Deep tunnelling of CD₃ in N-methylhydroxylamine

The CD₃ group of N-methylhydroxylamine (SMILES CNO), with the dihedral C–N–O–H near 120°, turns about its C–N bond. In cm⁻¹, on 2π-periodic functions,

H = −3.84 d²/dφ² + V, V = 1309(1 − cos 3φ)/2 − (1 − cos 6φ)/2.

V was fitted to MP2/def2-TZVPP energies along a relaxed scan, and F = 3.84 comes from the reduced moment of inertia; the rounded numbers define H.

The ground state, of energy E₀, has period 2π/3. The lowest level whose state gains a phase exp(2πi/3) over that angle lies higher by δ. Bound δ without subtracting two energies. All claims are about this model, not about experiment.

Bounds on E₀, δ and the integrals M and R are rounded outwards (lower ones down, upper ones up), but the tabulated q± and ψ± to the nearest. Ratios, percentages and bounds on δ come from the printed numbers.

Put θ = 3φ, let ψ be the ground state, and write M = ∫ψ² dθ and R = ∫ψ⁻² dθ over one period. Write the other state as fψ, with f(θ + 2π) = exp(2πi/3)f(θ). Then δ = min 34.56∫ψ²|f′|²/∫ψ²|f|². Over any period f changes by √3|f|, so by Cauchy–Schwarz 3|f|² ≤ R∫ψ²|f′|², and δ ≥ 103.68/(MR). Since 4·1 < 1309, V rises all the way from θ = 0 to π, and ψ falls. Now try f = 1 + (exp(2πi/3) − 1)t, with t(θ) = R⁻¹∫₀^θ ψ⁻². It has |f|² = 1 − 3t(1 − t), and ψ²t ≤ θ/R up to π, so ∫ψ²|f|² ≥ M − 3π²/R and δ ≤ 103.68/(MR − 3π²).

A rough E₀ is enough. With c = cos θ, exp(2.95c) has local energy 352.7416 − 552.548c + 301.7584c² ≥ 99.7, which is Barta's lower bound. The state cos^12(θ/2) has ⟨c⟩ = 12/13 and energy 34.56·12²/92 + 1309/26 − 25/(13·14) ≈ 54.09 + 50.35 − 0.14. So 99.7 ≤ E₀ ≤ 104.4.

Start at the barrier top with ψ = 1, ψ′ = 0, and follow ψ″ = qψ, q = (V − E₀)/34.56, into the well. By Sturm's comparison a larger q makes ψ larger. On 6 steps of 30°, use q₊ = (max V − 99.7)/34.56 or q₋ = (min V − 104.4)/34.56, with values of ψ± at each step's end:

θ | V | q₋ | q₊ | ψ₋ | ψ₊
180° to 150° | 1309.0 to 1221.1 | 32.31 | 34.99 | 9.83 | 11.1
150° to 120° | 1221.1 to 981.0 | 25.36 | 32.45 | 146 | 223
120° to 90° | 981.0 to 653.5 | 15.89 | 25.50 | 1330 | 3330
90° to 60° | 653.5 to 326.5 | 6.427 | 16.02 | 6350 | 30600
60° to 30° | 326.5 to 87.4 | −0.4908 | 6.563 | 14400 | 148000
30° to 0° | 87.4 to 0.0 | −3.021 | −0.3549 | held | 342000

The first entries are cosh(5.684π/6) and cosh(5.915π/6). ψ₋ is held constant from the step on which it would turn down, since the true ψ keeps rising. Integrating exactly, M ≤ 2∫ψ₊² ≤ 7.51×10¹⁰ and R ≤ 2∫ψ₋⁻² ≤ 0.352, which already proves δ ≥ 3.92×10⁻⁹ cm⁻¹. The table refines the steps, and its starred rows use 103.996 ≤ E₀ ≤ 103.998, from 13 plane waves and a Schur complement.

steps | M | R | δ | upper/lower | time
6 | [3.54×10⁸, 7.51×10¹⁰] | [0.338, 0.352] | [3.92×10⁻⁹, 8.67×10⁻⁷] | 220 | <1 ms
20 | [2.74×10⁹, 1.44×10¹⁰] | [0.3383, 0.3407] | [2.11×10⁻⁸, 1.12×10⁻⁷] | 5.3 | 2 ms
100 | [5.18×10⁹, 7.82×10⁹] | [0.33865, 0.33958] | [3.90×10⁻⁸, 5.92×10⁻⁸] | 1.52 | 8 ms
500 | [5.87×10⁹, 6.92×10⁹] | [0.33874, 0.33946] | [4.41×10⁻⁸, 5.22×10⁻⁸] | 1.18 | 30 ms
2500 | [6.01×10⁹, 6.75×10⁹] | [0.33876, 0.33944] | [4.52×10⁻⁸, 5.10×10⁻⁸] | 1.13 | 200 ms
2500* | [6.070×10⁹, 6.147×10⁹] | [0.339371, 0.339382] | [4.969×10⁻⁸, 5.034×10⁻⁸] | 1.013 | 200 ms
20000* | [6.1035×10⁹, 6.1133×10⁹] | [0.3393758, 0.3393775] | [4.9973×10⁻⁸, 5.0054×10⁻⁸] | 1.0016 | 1.4 s

At 2500 steps the rough E₀ accounts for 89% of ln(upper/lower). In the end E₀ is known to 0.002 cm⁻¹ and δ to 8.1×10⁻¹¹, or 0.16% of itself; subtraction would need both levels to 14 digits (uncertified, it gives 5.0013×10⁻⁸). Half a tunnelling period of the CD₃ group in N-methylhydroxylamine is about 0.00033 s. Mathieu's deep-well formula 207.36·√(2/π)·s^(3/4)·exp(−4√s), with s = 1309/34.56 ≈ 37.8762 and the term −1(1 − cos 6φ)/2 ignored, gives 5.14×10⁻⁸, or 1.03 times the lower bound.

Gaps and ratios use the printed bounds unless stated. Intermediate decimals and uncertified values are each rounded from full precision. The final bounds are the row with 20000 steps, and the worked staircase is the first row.